Ground-state bootstrap of a pair of quartic oscillators

On the whole of ℝ², with ħ = 1, H = ½(p_x² + p_y²) + V and
  V = (x² + y²) + 0.25(x⁴ + y⁴) − xy − x².
Bound the ground energy E₀ on both sides.

Bounds, including derived ones, are rounded outwards (lower ones down, upper ones up). Widths and growth factors come from the printed numbers, and keep two significant digits.

Expanded, V = 0.25x⁴ + 0.25y⁴ − xy + y². The ground state is invariant under (x, y) → (−x, −y). The partial derivatives of V are
  V_x = x³ − y
  V_y = y³ − x + 2y
Stationarity, ⟨[H, O]⟩ = 0, gives
  O = xp_x: ⟨p_x²⟩ = ⟨x⁴⟩ − ⟨xy⟩
  O = yp_y: ⟨p_y²⟩ = ⟨y⁴⟩ − ⟨xy⟩ + 2⟨y²⟩
  O = xp_y − yp_x: −⟨x³y⟩ + ⟨xy³⟩ − ⟨x²⟩ + 2⟨xy⟩ + ⟨y²⟩ = 0
So E₀ = ⟨ε⟩, with ε = 0.75x⁴ + 0.75y⁴ − 2xy + 2y².

Every state has ⟨O†O⟩ ≥ 0, and the ground state also has ⟨O†[H, O]⟩ ≥ 0, as O cannot lower its energy. For O = ∂_x + W, with a polynomial W, these are ⟨P⟩ ≥ 0 and ⟨N⟩ ≥ 0, where
  P = xV_x + W² − W_x, N = ½V_xx − 2WV_x + 0.5|∇W|², and likewise in the other variables.

From below:
  O = ∂_x + 0.8x − 0.4y: P₁ = x⁴ + 0.64x² − 1.64xy + 0.16y² − 0.8
  O = ∂_y − 0.4x + 1.5y: P₂ = y⁴ + 0.16x² − 2.2xy + 4.25y² − 1.5
  ε − 0.5P₁ − 0.5P₂ = 0.25x⁴ + 0.25y⁴ − 0.4x² − 0.08xy − 0.205y² + 1.15
This equals 0.89 + Σ vᵀGv, where the positive pivots of G's Gaussian elimination show that it is a sum of squares:
  v = (y², x², 1), G = [0.25, 0, −0.129; 0, 0.25, −0.2155; −0.129, −0.2155, 0.26], pivots ≈ 0.25, 0.25, 0.0077
  v = (y, x), G = [0.053, −0.04; −0.04, 0.031], pivots ≈ 0.053, 8.1×10⁻⁴
Hence E₀ ≥ 0.89.

From above:
  O = ∂_x + 1.9x: N₃ = −3.8x⁴ + 1.5x² + 3.8xy + 1.805
  O = ∂_y + 1.9y: N₄ = −3.8y⁴ + 3.8xy − 6.1y² + 2.805
  −ε − 0.24N₃ − 0.28N₄ = 0.162x⁴ + 0.314y⁴ − 0.36x² + 0.024xy − 0.292y² − 1.2186
This equals −1.52 + Σ vᵀGv:
  v = (y², x², 1), G = [0.314, 0, −0.156; 0, 0.162, −0.1845; −0.156, −0.1845, 0.3014], pivots ≈ 0.31, 0.16, 0.014
  v = (y, x), G = [0.02, 0.012; 0.012, 0.009], pivots ≈ 0.020, 0.0018
Hence E₀ ≤ 1.52.

Give weight 1 to x and y and weight 2 to each momentum. Both conditions, for all O up to a total weight, and stationarity, for products of two such O, form a semidefinite program in the moments. Its least and greatest ⟨H⟩ bound E₀, and its duals are checked exactly. The width between the bounds is relative to the zero-point energy, E₀ − min V ≈ 1.21.

constraints | free moments | lower | upper | width | seconds
⟨V⟩ with position moments only | 8 | −0.0592 | none | — | 0.02
weight 2, without ⟨O†[H, O]⟩ ≥ 0 | 7 | 0.93 | none | — | 0.02
weight 2 (8 operators) | 7 | 0.93 | 1.46 | 0.44 | 0.03
weight 3 (16 operators) | 15 | 1.1492 | 1.178 | 0.024 | 0.06
weight 4 (30 operators) | 24 | 1.151496 | 1.15191 | 3.4×10⁻⁴ | 0.2
weight 5 (50 operators) | 39 | 1.15150928 | 1.15151010 | 6.8×10⁻⁷ | 0.6
weight 6 (80 operators) | 55 | 1.15150931 | 1.15150933 | 1.7×10⁻⁸ | 2

Trial states give E₀ ≤ 1.204 (Hartree product) and E₀ ≤ 1.15150932 (44 oscillator states a variable). The bootstrap's upper bound passes the first at weight 3.

With constraints left out at weight 4, each bound's distance from the opposite end of the best interval, [1.15150931, 1.15150932], grows by the factor in brackets:

restriction | lower | upper
momenta appear in no product | 1.1464 (×380) | 1.39 (×600)
no O above weight 2 mixes variables | 1.15126 (×19) | 1.1531 (×4.0)
⟨O†[H, O]⟩ ≥ 0 only to weight 3, stationarity kept | 1.1492 (×170) | 1.178 (×66)
no O of weight 4 acts on x | 1.1493 (×170) | 1.174 (×56)
no O of weight 4 acts on y | 1.15128 (×17) | 1.1559 (×11)

The same constraints bound other means. The further columns are uncertified.

mean of | certified at weight 4 | a loose optimum at weight 2, without ⟨O†[H, O]⟩ ≥ 0 | Hartree product state
x² | [0.5013, 0.5032] | 0.7866 | 0.46
y² | [0.32411, 0.32432] | 0.41 | 0.30
xy | [0.11018, 0.11079] | 0.23 | 0 within 10⁻⁴
x⁴ | [0.66598, 0.66671] | 0.6187 | 0.56
p_x² | [0.55571, 0.55611] | 0.38 | 0.56

The loose optimum has ⟨x⁴⟩/⟨x²⟩² = 1.00, as if |x| took a single value, while the true ratio is in [2.630, 2.654]. O = x + 0.45y − 0.05x³ − 0.03x²y − 0.02xy² has zero mean, ⟨O[H, O]⟩ ≤ 0.5147 and ⟨O²⟩ ≥ 0.5759, so E₁ − E₀ ≤ 0.894 (diagonalization gives 0.889). The harmonic approximation min V + ½Σω, with min V ≈ −0.0592 and ω ≈ 0.881, 1.723, gives 1.2428, which is provably too high.